Stability against breakup of π⁺ π⁺ d̄ μ⁻

Four point charges move in continuous three-dimensional space, with H = Σ pᵢ²/2mᵢ + Σᵢ<ⱼ qᵢqⱼ/rᵢⱼ and ħ = 1. Particles 1 to 4 are d̄, π⁺, π⁺, μ⁻, with charges −1, +1, +1, −1 and masses 17.75, 1.321, 1.321, 1 in muon masses, so that energies are in muonic hartree. Only Coulomb forces act, and nothing decays. E is the bottom of the spectrum, at zero total momentum, with identical particles symmetric in space. Labels such as 12 name groups of particles. Is there a bound state, and by how much?

All bounds are rounded outwards (lower ones down, upper ones up), with T and the required −V rounded up. Percentages come from the printed numbers and, except the first trial function's, are rounded down.

By the HVZ theorem the continuum starts at the lowest breakup into two fragments. A trial energy proves binding only against lower bounds on those. A fragment with no attraction counts as 0, and a pair with attraction −g/r and ν = 1/mᵢ + 1/mⱼ has −g²/(2ν). Triples are bounded below by a verified local energy (Barta) or by their pairs. Upper bounds come from Gaussians or from their own breakups. Rounded outwards:
12 (d̄ π⁺), 13: g = 1, ν = 1/17.75 + 1/1.321, energy [−0.61475, −0.61474]
24 (π⁺ μ⁻), 34: g = 1, ν = 1/1.321 + 1, energy [−0.28458, −0.28457]
123 (d̄ π⁺ π⁺): [−0.64962, −0.64640], at least 5.1% below its pair 12
124 (d̄ π⁺ μ⁻), 134: [−0.61565, −0.61474], not shown to be below its pair 12
234 (π⁺ π⁺ μ⁻): [−0.30100, −0.29912], at least 5.1% below its pair 24

The breakups, up to symmetry, are:
fragments | their charges | energy
12 + 34 | 0, 0 | [−0.89933, −0.89931]
123 + 4 | +1, −1 | [−0.64962, −0.64640]
124 + 3 | −1, +1 | [−0.61565, −0.61474]
234 + 1 | +1, −1 | [−0.30100, −0.29912]
14 + 23 | −2, +2 | 0
The lowest is 12 + 34.

A first trial function is exp(−Σ aᵢⱼrᵢⱼ²), with a₁₂ = a₁₃ = 0.19, a₂₄ = a₃₄ = 0.038 and the rest zero. Its kinetic energy is (3/2)Σaν ≈ (3/2)(2 × 0.19 × 0.8133 + 2 × 0.038 × 1.757) ≈ 0.664. Each ⟨1/r⟩ is √(8/(πΩ)), where Ω is the pair's resistance in a network of conductances aᵢⱼ: Ω₁₂ = Ω₁₃ = 4.825, Ω₁₄ = 15.79, Ω₂₃ = 8.772, Ω₂₄ = Ω₃₄ = 15.35. The potential energy is −2 × 0.7265 + 0.4016 + 0.5388 − 2 × 0.4073 ≈ −1.327. The total, about −0.663, is 26% short of −0.89933.

Sums of such Gaussians, symmetrized and with every aᵢⱼ locally optimized as a random search adds terms, under a growing cap on their widths, give in ball arithmetic the upper bounds U. Margins are relative, and rounded down.
Gaussians | U | margin below −0.89933 | seconds
1 | −0.780 | −13.3% | 0.04
3 | −0.886 | −1.49% | 0.2
8 | −0.923 | 2.63% | 0.5
20 | −0.93696 | 4.18% | 2.1
60 | −0.93974 | 4.49% | 6.0
200 | −0.93997 | 4.51% | 24

U first passes −0.89933 with eight Gaussians. The system is bound, by at least 0.0406. A separate splitting of H into triples gives E ≥ −1.0696, so the binding energy is at most 0.171.

In the last trial state (⟨1/r⟩ is rounded so as to raise the energy, and ⟨r⟩ is uncertified):
pairs | qᵢqⱼ | ⟨1/r⟩ | ⟨r⟩ | ⟨r⟩ of the pair alone
12, 13 | −1 | 0.87926 | 1.97 | 1.22
14 | +1 | 0.39231 | 3.30 | –
23 | +1 | 0.43662 | 3.06 | –
24, 34 | −1 | 0.47516 | 3.08 | 2.64
Its potential energy is thus V ≤ −1.8799, and its kinetic energy is found to be T ≤ 0.86385/m₁ + 0.47558/m₂ + 0.47558/m₃ + 0.17129/m₄. For other masses the same state, best dilated, gives E ≤ −V²/(4T). That proves binding if it's below each breakup whose fragments don't have opposite charges, since a 1/r tail binds any that do. For example:
change | T | E ≤ | those breakups ≥ | verdict
m₁ × 0.8 | 0.95216 | −0.9278 | −0.8889 (12 + 34) | bound
m₁ × 1.25 | 0.93026 | −0.9497 | −0.9080 (12 + 34) | bound
m₂ × 0.8 | 1.0300 | −0.8577 | −0.8717 (13 + 24) | undecided
m₂ × 1.25 | 0.86799 | −1.0178 | −1.0400 (12 + 34) | undecided
m₄ × 0.8 | 0.98282 | −0.8989 | −0.8639 (12 + 34) | bound
m₄ × 1.25 | 0.90573 | −0.9754 | −0.9359 (12 + 34) | bound
m₂ and m₃ × 0.8 | 1.1200 | −0.7888 | −0.7557 (12 + 34) | bound
m₂ and m₃ × 1.25 | 0.79599 | −1.1099 | −1.0668 (12 + 34) | bound
At the original masses it's enough that −V ≥ 1.8389 > √(4 × 0.93999 × 0.89933). The repulsions add up to at most 0.8290 and can only raise thresholds, so they could all be 4.9% stronger.

Suppose that only one level of the trial state's symmetry lay below ρ = −0.89933, which isn't proved. With the state's variance of 0.0187 and ρ − U ≥ 0.0406, Temple's inequality would give E ≥ −0.9399707 − 0.0187/0.0406 ≥ −1.401, no better than −1.0696. A further calculation, which weights the residual by the inverse kinetic energy (Lehmann and Goerisch), would give −0.940403. Without the hypothesis, this shows only that some level lies between that value and ρ.